11 + 2 + 3 unequal charges on the sphere S² with the logarithmic repulsion −ln r

16 classical particles lie on the unit sphere in ℝ³: 11 of kind A with charge q = 1, 2 of kind B with charge q = 3 and 3 of kind C with charge q = 6. A pair at chord distance r has the energy qq′ times −ln r. Enclose the lowest total energy E₀.

Bounds are rounded outwards (lower ones down, upper ones up). Unless stated otherwise, gaps come from the printed bounds.

With t = x·y = 1 − r²/2, two unit charges have f(t) = −½ ln(2 − 2t). The zonal polynomials of S² are P₁ = t, P₂ = (3t² − 1)/2, P₃ = (5t³ − 3t)/2, P₄ = (35t⁴ − 30t² + 3)/8, … By the addition theorem, Σ_ij z_i z_j P_k(t_ij) ≥ 0 for any weights z.

First take z = q. Then any h = Σ c_k P_k ≤ f with c₁, c₂, … ≥ 0 gives E₀ ≥ [1225c₀ − 137h(1)]/2, as Σq = 35 and Σq² = 137. That is the Delsarte–Yudin problem for M = 1225/137 ≈ 8.942 equal particles. If their low multipoles vanished, a particle's partners would have Σ t^j = M⟨t^j⟩ − 1, with the uniform average ⟨t^j⟩, that is −1, 1.9805, −1, 0.7883, … The best h of degree m touches f at the nodes t of their Gauss or Radau rule, with weights w, and proves 68.5 Σ w f. The table uses the unrounded t and w.
m | t (w) | f(t) | lower bound
1 | −0.126 (7.94) | −0.4059 | −220.8
2 | −1 (1.86), 0.141 (6.08) | −0.6931, −0.2704 | −201.0
3 | −0.692 (3.35), 0.287 (4.59) | −0.6094, −0.1775 | −195.69

A single h touches f at the same t for all pairs, whatever their charges. Instead give pairs of the kinds a and b their own h_ab = c_ab + Σ G_k[a, b] P_k ≤ f. If the matrices G_k are positive semidefinite, each multipole term T_k = ½ Σ_ij q_i q_j G_k[a_i, a_j] P_k(t_ij) is nonnegative, and E is a constant plus Σ_pairs qq′(f − h_ab) + Σ T_k. A certificate of degree 3, checked in interval arithmetic, is
h_AA = −0.24675 + 0.657 P₁ + 0.2734 P₂ + 0.1338 P₃
h_AB = −0.24601 + 0.6283 P₁ + 0.2387 P₂ + 0.0882 P₃
h_AC = −0.25717 + 0.5821 P₁ + 0.1846 P₂ + 0.0481 P₃
h_BB = −0.25172 + 0.601 P₁ + 0.2086 P₂ + 0.0582 P₃
h_BC = −0.2668 + 0.5568 P₁ + 0.1613 P₂ + 0.0317 P₃
h_CC = −0.28475 + 0.5159 P₁ + 0.1248 P₂ + 0.0173 P₃
The G_k pass an exact positivity test, with determinants 4.7×10⁻⁹, 3.9×10⁻⁹, 6.0×10⁻¹¹. The constant is qq′c_ab for each pair, less ½q² Σ_k G_k[a, a] for each particle:
E₀ ≥ 55 × (−0.24675) + 66 × (−0.24601) + 198 × (−0.25717) + 9 × (−0.25172) + 108 × (−0.2668) + 108 × (−0.28475) − 5.5 × 1.0642 − 9 × 0.8678 − 54 × 0.658 = −191.75575.

Semidefinite programs give the best certificates. The middle columns are the dual optimum's nearest shell with at least 0.05 partners, as t (partners), and are uncertified.
degree | A around A | A around B | A around C | B around B | B around C | C around C | lower bound | seconds
1 | 0.059 (10) | 0 (11) | −0.103 (11) | −0.062 (1) | −0.172 (2) | −0.294 (2) | −219.4 | 0.1
2 | 0.406 (8.28) | 0.32 (9.86) | 0.164 (7.27) | 0.226 (0.36) | 0.053 (1.51) | −0.15 (2) | −198.63 | 0.2
3 | 0.642 (6.47) | 0.527 (4.26) | 0.275 (6.22) | 0.401 (1) | 0.142 (1.46) | −0.112 (1.58) | −191.74 | 0.2
4 | 0.721 (4.8) | 0.573 (4.68) | 0.295 (6.16) | 0.417 (0.53) | 0.149 (1.41) | −0.134 (1.66) | −190.35 | 0.3
6 | 0.789 (3.11) | 0.591 (4.53) | 0.399 (5.05) | 0.379 (0.61) | 0.15 (1.27) | −0.082 (1.38) | −189.060 | 0.5
10 | 0.8 (2.6) | 0.633 (3.61) | 0.416 (5.07) | 0.423 (0.95) | 0.179 (0.96) | −0.076 (1.27) | −188.8283 | 0.8
18 | 0.8 (2.59) | 0.633 (3.63) | 0.416 (5.07) | 0.423 (0.94) | 0.179 (0.96) | −0.076 (1.27) | −188.8283 | 1.5

The best of 800 numerical descents (point group C1) has its nearest pairs in these ranges (up to four in a row).
pairs | t (partners) | energy of all such pairs
A around A | 0.85 to 0.7 (2.18), 0.59 to 0.51 (0.55), 0.39 to 0.38 (0.36), 0.32 to 0.22 (0.73) | −12.4682
A around B | 0.66 to 0.62 (4.5), 0.49 (0.5), 0.24 (0.5), 0.12 to 0.09 (1.5) | −13.2778
A around C | 0.45 to 0.37 (4.67), 0.27 (0.33), −0.1 to −0.24 (2.67), −0.32 (0.33) | −64.7083
B around B | −0.69 (1) | −5.4784
B around C | 0.18 to 0.17 (1), −0.33 to −0.39 (1) | −40.7030
C around C | −0.07 to −0.09 (1.33), −0.94 (0.67) | −52.1395
So −188.8283 ≤ E₀ ≤ −188.7752. Relative to the correlation energy (the 83.70 saved over random positions), the gap is 8.3% with a single h of degree 3, and with matrices 37% at degree 1, 12% at 2, 3.5% at 3, 1.9% at 4, 0.34% at 6, 0.063% at 10 and 0.063% at 18.

From unrounded values, the last gap comes from f − h on AA pairs (26%), f − h on AC pairs (17%), T₉ (15%), f − h on AB pairs (12%) and other terms, each no larger (30% in all). In the degree-18 certificate, the top eigenvectors of G₁, G₂, …, times the charges, weight a C 5.12, 3.57, 1.72, 0.01, −1.14, −1.46, −0.82 times as much as an A, against the charge ratio 6.